Four bosons in a tilted box with two barriers, in one dimension

Four bosons (ħ = m = 1) move in the continuum between hard walls at x = ±8, in the potential v(x) = χ[−2.75, −2.25] + 0.1x + 0.5χ[2.25, 2.75], where χ is 1 on its interval and 0 elsewhere. They have the softened dipolar repulsion w(r) = 1/(r² + 1)^(3/2). E is the lowest level, and E′ the second level.

Bounds, including those on one-particle levels and Onsager's cost, are rounded outwards (lower ones down, upper ones up). Gaps come from the printed numbers.

The lowest one-particle levels are:
orbital | free wavenumber | energy to first order in v | certified at least
1 | (1/16)π | 0.019 + 0.073 | −0.392
2 | (1/8)π | 0.077 + 0.065 | −0.005
3 | (3/16)π | 0.173 + 0.002 | 0.152
4 | (1/4)π | 0.308 + 0.079 | 0.443
5 | (5/16)π | 0.482 + 0.056 | 0.616
6 | (3/8)π | 0.694 + 0.006 | 0.800
Dropping w gives E ≥ −4 × 0.392 = −1.568.

Onsager: w is positive definite, so the four particles with countercharges 0.6, 0.7, 0.7 and 0.6 at −6.5, −5.25, −3.5 and 0 have energy ≥ 0, self-terms included. In place of their repulsion, v gains 0.6w(|x + 6.5|) + 0.7w(|x + 5.25|) + 0.7w(|x + 3.5|) + 0.6w(|x|), at a cost of ½(4 + 0.6² + 0.7² + 0.7² + 0.6²)w(0) + 0.42w(1.25) + 0.49w(1.75) + 0.42w(3) + 0.42w(3.5) + 0.42w(5.25) + 0.36w(6.5) ≤ 3.039. The new levels give E ≥ 4 × 0.342 − 3.039 = −1.671, worse than dropping w.

A preliminary trial state gives E ≤ −0.02. Bazley's inequality w ≥ P[P(w + c)⁻¹P]⁻¹P − c holds for any projection P and shift c > 0. If P keeps the orbital products with energy under the cutoff −0.02 + 6c, all others stay at or above −0.02, and a finite matrix gives the bound. Projected singly, the pairs in the orbitals (1,1,1,1), even or odd under exchange, would trade means for harmonic means:
pair | number | ⟨w⟩ | 1/⟨1/(w + 0.02)⟩ − 0.02
(1,1) even | 6 | 0.431 | 0.167
First order is about −1.568 + 6 × 0.431 ≈ 1.018. The cutoff 0.1 keeps 21 states and gives −0.336. The best trial state's main configurations in the first eight orbitals have these uncertified weights.
orbitals | energy | in that matrix's lowest state | in the best trial state
(1,1,1,3) | −3 × 0.392 + 0.152 = −1.024 | 0.3954 | 0.3604
(1,1,1,2) | −3 × 0.392 − 0.005 = −1.181 | 0.3599 | 0.2591
(1,1,2,3) | −2 × 0.392 − 0.005 + 0.152 = −0.637 | 0.0956 | 0.1433
(1,1,2,2) | −2 × 0.392 − 2 × 0.005 = −0.794 | 0.0353 | 0.0611
(1,2,2,2) | −0.392 − 3 × 0.005 = −0.407 | 0.0266 | 0.0339
(1,1,1,1) | −4 × 0.392 = −1.568 | 0.0697 | 0.0285
(1,1,3,6) | −2 × 0.392 + 0.152 + 0.800 = 0.168 | left out | 0.0141
all others | – | 0.0175 | 0.0996

Rayleigh–Ritz gives upper bounds, and gaps are relative to w's effect, 1.52.
c | cutoff | states | lower | upper | gap | time
0.02 | 0.1 | 21 | −0.34 | 0.04 | 25% | 60 ms
0.15 | 0.88 | 64 | −0.16 | −0.02 | 9.2% | 80 ms
0.3 | 1.78 | 162 | −0.089 | −0.033 | 3.7% | 0.11 s
0.5 | 2.98 | 389 | −0.063 | −0.039 | 1.6% | 0.20 s
1 | 5.98 | 1451 | −0.0474 | −0.0434 | 0.26% | 1.9 s
At the fixed cutoff 2.98, c = 0.025 gives −0.109, c = 0.25 gives −0.074, c = 0.5 gives −0.063 and c = 0.55 gives only the omitted states' 2.98 − 6 × 0.55 = −0.32. Altogether −0.0474 ≤ E ≤ −0.0434.

The same method encloses the other states.
state | bound without w | main orbitals and weight | lower | upper | minus E
second level | −1.181 | (1,1,3,3), 16% | 0.1480 | 0.1513 | [0.1914, 0.1987]
third level | −1.024 | (1,1,1,4), 19% | 0.2851 | 0.2945 | [0.3285, 0.3419]

Other repulsions give:
w | E | E′ − E
0.1/(r² + 1)^(3/2) | [−1.31754, −1.31658] | [0.33180, 0.33355]
0.25/(r² + 1)^(3/2) | [−0.9839, −0.9799] | [0.2204, 0.2273]
0.5/(r² + 1)^(3/2) | [−0.5557, −0.5485] | [0.1469, 0.1621]
1.5/(r² + 1)^(3/2) | [0.279, 0.299] | [0.115, 0.153]